Confining the equilibrium size of ²Σ⁺ in three electrons on charges 3/2, 1 and 1/2 (line)

Three electrons move in the continuum around fixed point charges: X(1), X(2) and X(3) lie on a line in that order, with spacing R. In atomic units Ĥ = h₁ + h₂ + h₃ + 1/r₁₂ + 1/r₁₃ + 1/r₂₃ + C/R, with h = −∇²/2 − (3/2)/r_X(1) − 1/r_X(2) − (1/2)/r_X(3). Here C/R is the centres' exact repulsion, so C is (1/2)/1 + (3/2)/1 + (3/4)/2 = 2.375. The point group is C∞v, of whose rotations about the z axis only multiples of 45° are used to sort the states. E(R) is the lowest level in ²Σ⁺ (totally symmetric). Where is its minimum, with the shape held fixed?

Bounds are rounded outwards (lower ones down, upper ones up), and each chord's constant term comes from its rounded slope. Gaps and the percentage come from the printed numbers, and the gaps are rounded up.

At each size, h is replaced by certified lower bounds on its levels, and 1/r₁₂ by the smaller (Q r₁₂ Q)⁻¹ on a set Q of orbital pairs. That is Bazley's lower bound on E, and it also gives a ρ below the next level. A normalized ψ of K correlated Gaussians gives the upper bound λ, with residual r = (Ĥ − λ)ψ. For a shift c that makes Ĥ + c positive, (Ĥ − E)(Ĥ − ρ)/(Ĥ + c) ≥ 0. This weighted form of Temple's inequality puts E within the gap μ(ρ + c)/(ρ − λ) of λ, for a certified μ ≥ ⟨r|(Ĥ + c)⁻¹|r⟩, rounded up far enough to cover the rounding of λ. An uncertified scan with a small basis locates the well and guides the choice of sizes. At R = 1.89, where ρ = −1.958 and c = 9.044:

K | λ | weighted gap
16 | −2.057 | 0.0361·7.086/0.099 ≤ 2.584
32 | −2.073 | 0.0145·7.086/0.115 ≤ 0.894
64 | −2.078 | 0.00477·7.086/0.120 ≤ 0.282
128 | −2.0803 | 0.00130·7.086/0.1223 ≤ 0.0754
256 | −2.0808 | 0.000299·7.086/0.1228 ≤ 0.0173

The well's lowest upper bound is U = −2.0808, at R = 1.89. Other sizes, each with its own c, can do with fewer Gaussians where they lie well above that:

R | Bazley | ρ | K | λ | weighted gap | best lower bound L | seconds
0.4 | 0.0669 | 0.066 | 16 | 0.192 | no bound | 0.0669 | 17
0.95 | −1.8762 | −1.843 | 64 | −1.813 | no bound | −1.8762 | 17
1.3 | −2.0732 | −1.970 | 256 | −2.0179 | 0.000358·7.404/0.0479 ≤ 0.0554 | −2.0732 | 130
1.45 | −2.1045 | −1.979 | 256 | −2.0519 | 0.000345·7.284/0.0729 ≤ 0.0345 | −2.0864 | 120
1.89 | −2.1302 | −1.958 | 256 | −2.0808 | 0.000299·7.086/0.1228 ≤ 0.0173 | −2.0981 | 120
2.7 | −2.0980 | −1.919 | 256 | −2.0507 | 0.000220·7.202/0.1317 ≤ 0.0121 | −2.0628 | 120
3.3 | −2.0749 | −1.879 | 256 | −2.02559 | 0.000153·7.402/0.14659 ≤ 0.00773 | −2.03332 | 110
4.5 | −2.0470 | −1.853 | 256 | −1.99971 | 6.02×10⁻⁵·7.62/0.14671 ≤ 0.00313 | −2.00284 | 120
6.5 | −2.0324 | −1.827 | 128 | −1.98594 | 7.05×10⁻⁵·7.808/0.15894 ≤ 0.00347 | −1.98941 | 38
9.5 | −2.0307 | −1.793 | 64 | −1.97866 | 0.000170·7.957/0.18566 ≤ 0.00729 | −1.98595 | 23

Scaling lengths by R turns R²Ĥ into a kinetic energy plus R times a fixed potential, so R²E is concave and lies above its chords. Between sizes a and b, R²(E − U) is therefore at least its own chord less |U|(R − a)(b − R). Give each size with L > U the reach w = R√((L − U)/|U|), rounded down. By Cauchy–Schwarz, E stays above U between two sizes whose reaches add up to more than the step between them:

R | L − U | w | w + next w, against the step
0.4 | 2.1477 | 0.406 | 0.703 > 0.55
0.95 | 0.2046 | 0.297 | 0.3755 > 0.35
1.3 | 0.0076 | 0.0785 | —
1.45 | −0.0056 | no reach | —
1.89 | −0.0173 | no reach | —
2.7 | 0.0180 | 0.251 | 0.749 > 0.6
3.3 | 0.04748 | 0.498 | 1.369 > 1.2
4.5 | 0.07796 | 0.871 | 2.231 > 2
6.5 | 0.09139 | 1.36 | 3.38 > 3
9.5 | 0.09485 | 2.02 | —

For small R, uniting the centres and dropping the electrons' repulsion (each at least a 1s level, charge 3) gives E ≥ −13.5 + 2.375/R, which is at least −1.63 up to R = 0.2. Its reach there is 0.093, and 0.499 > 0.2 joins it to R = 0.4. Over R ≤ 9.5, then, E is lowest between R = 1.3 and 2.7 (±35%), which proves a local minimum. The chords there, rounded down to R²E ≥ 4.1486 − 5.8864R, 5.8555 − 7.0636R and 10.1061 − 9.3126R, keep E above −2.089, −2.131 and −2.146, so that minimum is in [−2.146, −2.0808]. Reaching R = 9.5 from there costs at least 0.09485. Bazley's bounds alone first exceed U at R = 1.3 and 3.3, going outwards.